The three lowest ¹D° levels of Be²⁺, with the nucleus screened at κ = 0.006

Two electrons move in continuous space around a fixed nucleus of charge 4. In atomic units,
H = p₁²/2 + p₂²/2 − 4exp(−0.006r₁)/r₁ − 4exp(−0.006r₂)/r₂ + 1/r₁₂.
The ¹D° sector has L = 2, odd parity and symmetry in the positions of 1 and 2. It has no s orbitals, so its continuum starts at E∞, the screened 2p energy of Be³⁺. Enclose its lowest levels E₁ ≤ E₂ ≤ E₃, relative to the binding energies Bₖ = E∞ − Eₖ, taking the bound on E₄ from a homotopy.

Bounds and the final ranges are rounded outwards (lower ends down, upper ends up), but Ritz values along the path to the nearest. Gaps, shortfalls and margins come from the printed numbers, unless stated otherwise.

The start. Dropping 1/r₁₂ leaves H(0), two electrons in −4exp(−0.006r)/r. Counting nodes in interval arithmetic gives −1.976089732 ≤ E∞ ≤ −1.976089731. Every other orbital with l ≥ 1 lies above −0.87, and twice that exceeds E∞, so below E∞ one electron stays in 2p. Screening raises a level by between 0 and 0.024:
orbital | Coulomb | screened ≥ | Coulomb + 0.024
3d | −0.88889 | −0.86509 | −0.86489
4d | −0.50000 | −0.47638 | −0.47600
5d | −0.32000 | −0.29662 | −0.29600
6d | −0.22222 | −0.19913 | −0.19822
7d | −0.16327 | −0.14049 | −0.13927
8d | −0.12500 | −0.10261 | −0.10100
9d | −0.09877 | −0.07678 | −0.07477
10d | −0.08000 | −0.05846 | −0.05600
11d | −0.06612 | −0.04507 | −0.04212
12d | −0.05556 | −0.03502 | −0.03156
13d | −0.04734 | −0.02734 | −0.02334
Adding E∞, the lowest ¹D° levels of H(0) are at least −2.8412 (2p3d), −2.4525 (2p4d), −2.2728 (2p5d), −2.1753 (2p6d), −2.1166 (2p7d), −2.0787 (2p8d), −2.0529 (2p9d), −2.0346 (2p10d), −2.0212 (2p11d), −2.0112 (2p12d) and −2.0035 (2p13d).

The homotopy. H(t) = H(0) + t/r₁₂ increases with t, so a lower bound on a level holds for all later t. Each step picks a t at which level j is still under the known bound ρ on level j + 1, and bounds level j by Temple's inequality, Eⱼ ≥ ⟨H⟩ − σ²/(ρ − ⟨H⟩), for a function of 183 terms with variance σ². It starts from H(0)'s level 7, and rounds each bound down:
t | known | ⟨H(t)⟩ | σ² | new
0.455 | E₇ ≥ −2.0529 | −2.05315 | 5.24e-8 | E₆ ≥ −2.0534
0.905 | E₆ ≥ −2.0534 | −2.05397 | 1.67e-7 | E₅ ≥ −2.0543
1 | E₅ ≥ −2.0543 | −2.08261 | 2.90e-7 | E₄ ≥ −2.0827
So the index falls from 7 to 4, and that level's Ritz value at t = 1 is −2.0826.

The lowest Ritz values along the path, in the homotopy's space of 183 terms:
t | E₁ | E₂ | E₃ | E₄ | E₅
0 | −2.8412 | −2.4525 | −2.2727 | −2.1752 | −2.1166
0.25 | −2.7494 | −2.3979 | −2.2369 | −2.1500 | −2.0979
0.5 | −2.6609 | −2.3458 | −2.2029 | −2.1261 | −2.0803
0.75 | −2.5756 | −2.2964 | −2.1708 | −2.1037 | −2.0637
1 | −2.4939 | −2.2497 | −2.1406 | −2.0826 | −2.0482

Temple and Lehmann. Take the bound on E₄ as ρ = −2.0827. No level lies between E₃ and ρ, so (H − E₃)(H + 2.0827) ≥ 0. Any ψ with ⟨H⟩ < −2.0827 and variance σ² then gives E₃ ≥ ⟨H⟩ − σ²/(−2.0827 − ⟨H⟩). Temple's bound uses the third Rayleigh–Ritz function, and Lehmann's the function that maximizes the right-hand side, among
ψ = [Aw₂P(Ω) + Aw₁P(Ω − 2)] exp(−2r₁ − 0.78r₂) + Aw₂P(Ω − 2) exp(−3r₁ − 3r₂) + (1 ↔ 2),
where wⱼ = xⱼ + iyⱼ, A = w₁z₂ − z₁w₂, and each P(n) is any polynomial of degree n in r₁, r₂, r₁₂ (absent for n < 0). The table gives the Ritz upper bound, that function's variance, the two lower bounds, and the gap from Lehmann to Ritz.
Ω | terms | Ritz | σ² | Temple | Lehmann | gap/B₃ | seconds
1 | 4 | −1.04 | 0.768 | – | – | – | 0.09
2 | 12 | −2.1122 | 0.0152 | −2.63 | −2.26 | 0.90 | 0.4
3 | 28 | −2.1374 | 0.00347 | −2.201 | −2.151 | 0.083 | 0.5
4 | 55 | −2.14040 | 3.71e-4 | −2.1469 | −2.14104 | 0.0039 | 1
5 | 96 | −2.140608 | 3.28e-5 | −2.14118 | −2.140665 | 3.5e-4 | 2
6 | 154 | −2.1406197 | 1.62e-6 | −2.140648 | −2.1406232 | 2.1e-5 | 5
Up to Ω = 1 the Ritz value exceeds −2.0827, so no lower bound is given. Interval arithmetic certifies −2.1406232 ≤ E₃ ≤ −2.1406197, and the upper bound gives the scale B₃ ≈ 0.1645.

A certificate of 10 terms:
ψ = (1 − 0.28r₂ + 0.084r₁₂ − 0.037r₂² − 0.034r₂r₁₂ + 0.0078r₂³ + 0.003r₂²r₁₂) Aw₂ exp(−2r₁ − 0.78r₂) + (−0.074 + 0.014r₂) Aw₁ exp(−2r₁ − 0.78r₂) + (0.56r₁₂) Aw₂ exp(−3r₁ − 3r₂) + (1 ↔ 2)
has ⟨H⟩ ≈ −2.1355 and σ² ≈ 9.49e-4. Subtracting 9.49e-4/0.0528 gives E₃ ≥ −2.154, which is 0.081 B₃ short of the upper bound. Refitting without each term in turn, with unrounded coefficients, multiplies the shortfall by 3.8, 1.6, 2.1, 1.3, 2.1, 4.0, 2.0, 1.6, 1.3, 1.3.

Uncertified moments of three trial functions for E₃, where a cusp is the mean logarithmic slope of ψ/A at contact:
function | Ritz, Ω = 2 | Lehmann, Ω = 2 (mostly level 2) | Ritz, Ω = 6
⟨r₁⟩ = ⟨r₂⟩ | 4.420 | 4.317 | 6.141
⟨r₁₂⟩ | 7.768 | 7.528 | 11.14
⟨1/r₁₂⟩ | 0.1891 | 0.1563 | 0.1169
cusp in r₁ (Kato's value: −2) | −1.979 | −2.000 | −2.000

Level 2. The lower bound on E₃, rounded down, now serves as ρ = −2.141, with
ψ = [Aw₂P(Ω) + Aw₁P(Ω − 2)] exp(−2r₁ − 0.98r₂) + Aw₂P(Ω − 2) exp(−3r₁ − 3r₂) + (1 ↔ 2).
Ω | terms | Ritz | σ² | Temple | Lehmann | gap/B₂ | seconds
1 | 4 | −2.221 | 0.0127 | −2.38 | −2.38 | 0.58 | 0.08
2 | 12 | −2.246 | 0.00318 | −2.277 | −2.258 | 0.044 | 0.3
3 | 28 | −2.24952 | 2.54e-4 | −2.2519 | −2.24998 | 0.0017 | 0.6
4 | 55 | −2.249648 | 2.08e-5 | −2.24984 | −2.249701 | 1.9e-4 | 1
5 | 96 | −2.2496538 | 1.05e-6 | −2.2496635 | −2.2496586 | 1.8e-5 | 3
6 | 154 | −2.24965401 | 8.27e-8 | −2.24965478 | −2.24965445 | 1.6e-6 | 4
So −2.24965445 ≤ E₂ ≤ −2.24965401, and the upper bound gives the scale B₂ ≈ 0.2736.

A certificate of 9 terms:
ψ = (1 − 0.35r₂ + 0.11r₁₂ + 0.058r₂² − 0.036r₂r₁₂ + 0.0016r₁r₁₂ − 0.01r₂³ − 0.00034r₁r₂r₁₂ + 0.001r₂r₁₂²) Aw₂ exp(−2r₁ − 0.98r₂) + (1 ↔ 2)
has ⟨H⟩ ≈ −2.24939 and σ² ≈ 3.08e-4. Subtracting 3.08e-4/0.10839 gives E₂ ≥ −2.2523, which is 0.0097 B₂ short of the upper bound. Refitted without each term in turn, the shortfall grows by factors of 25, 8.5, 5.3, 2.5, 3.0, 1.0, 4.8, 1.0, 1.4.

What mattered for E₂. With the space at Ω = 5 restricted in one way at a time, the unrounded bounds lie this far from the unrounded Ritz value at Ω = 6, in units of B₂:
restriction | terms | Ritz above | Lehmann below
full space | 96 | 5.2e-7 | 1.6e-5
without exp(−3r₁ − 3r₂) | 76 | 2.2e-6 | 7.3e-5
no r₁₂ in P | 41 | 0.0016 | 0.019
even powers of r₁₂ in P | 60 | 1.0e-4 | 0.0058
P linear in r₁₂ | 68 | 6.8e-6 | 3.9e-4
P quadratic in r₁₂ | 84 | 6.2e-7 | 2.7e-5
only the factor Aw₂ | 76 | 8.9e-7 | 3.4e-5

Level 1. The lower bound on E₂, rounded down, now serves as ρ = −2.25, with
ψ = [Aw₂P(Ω) + Aw₁P(Ω − 2)] exp(−2r₁ − 1.3r₂) + Aw₂P(Ω − 2) exp(−3r₁ − 3r₂) + (1 ↔ 2).
Ω | terms | Ritz | σ² | Temple | Lehmann | gap/B₁ | seconds
0 | 1 | −2.4739 | 0.0178 | −2.554 | −2.554 | 0.15 | 0.04
1 | 4 | −2.4920 | 0.00262 | −2.503 | −2.4991 | 0.014 | 0.06
2 | 12 | −2.493848 | 1.47e-4 | −2.49446 | −2.49414 | 5.6e-4 | 0.2
3 | 28 | −2.493888 | 1.57e-5 | −2.493953 | −2.493929 | 7.9e-5 | 0.4
4 | 55 | −2.4938902 | 2.09e-6 | −2.4938988 | −2.4938970 | 1.3e-5 | 0.9
5 | 96 | −2.49389035 | 2.96e-7 | −2.4938916 | −2.49389128 | 1.8e-6 | 3
So −2.49389128 ≤ E₁ ≤ −2.49389035, and the upper bound gives the scale B₁ ≈ 0.5178.

A certificate of 8 terms:
ψ = (1 + 0.12r₁₂ + 0.048r₂² − 0.031r₁r₂ + 0.03r₁r₁₂ − 0.0097r₁₂²) Aw₂ exp(−2r₁ − 1.3r₂) + (−0.025 − 0.018r₁) Aw₁ exp(−2r₁ − 1.3r₂) + (1 ↔ 2)
has ⟨H⟩ ≈ −2.493714 and σ² ≈ 1.07e-4. Subtracting 1.07e-4/0.243714 gives E₁ ≥ −2.49416, which is 5.2e-4 B₁ short of the upper bound. Refitted without each term in turn, the shortfall grows by factors of 180, 19, 27, 6.1, 5.3, 4.5, 1.8, 1.4.

Where the slack in E₁ is. By quadrature, each range of the larger distance holds these shares of the Ritz function's probability and variance:
max(r₁, r₂) | probability at Ω = 4 | σ² at Ω = 2 | σ² at Ω = 4
below 0.5 | < 0.1% | 4.6% | 0.4%
0.5 to 1 | 0.3% | 21.0% | 6.2%
1 to 4 | 76.9% | 58.0% | 83.7%
4 to 9 | 22.8% | 15.9% | 9.4%
above 9 | < 0.1% | 0.5% | 0.3%

What the starting level buys:
start at t = 0 | steps in t | E₄ ≥ | margin over E₃'s upper bound, in B₃
E₄ ≥ −2.1753 | none | −2.1753 | too low
E₅ ≥ −2.1166 | 0.6 | −2.1175 | 0.14
E₆ ≥ −2.0787 | 0.52, 1 | −2.0828 | 0.35
E₇ ≥ −2.0529 | 0.455, 0.905, 1 | −2.0827 | 0.35
E₈ ≥ −2.0346 | 0.405, 0.805, 1, 1 | −2.0827 | 0.35
E₉ ≥ −2.0212 | 0.365, 0.725, 1, 1, 1 | −2.0827 | 0.35
E₁₀ ≥ −2.0112 | 0.325, 0.65, 0.975, 1, 1, 1 | −2.0827 | 0.35
E₁₁ ≥ −2.0035 | 0.295, 0.59, 0.89, 1, 1, 1, 1 | −2.0827 | 0.35

What follows. One unit of energy is about 27.211 eV, and the approximate values come from the lower ends. The last 2 columns show how far each lower bound falls short of the best upper one, divided by that level's scale.
k | Bₖ | ≈ Bₖ in eV | H(0) | Lehmann
1 | 0.51780061 to 0.51780155 | 14.1 | 0.67 | 1.8e-6
2 | 0.27356427 to 0.27356472 | 7.44 | 0.74 | 1.6e-6
3 | 0.1645299 to 0.1645335 | 4.48 | 0.80 | 2.1e-5
The fourth ¹D° level is bound by at most 0.11.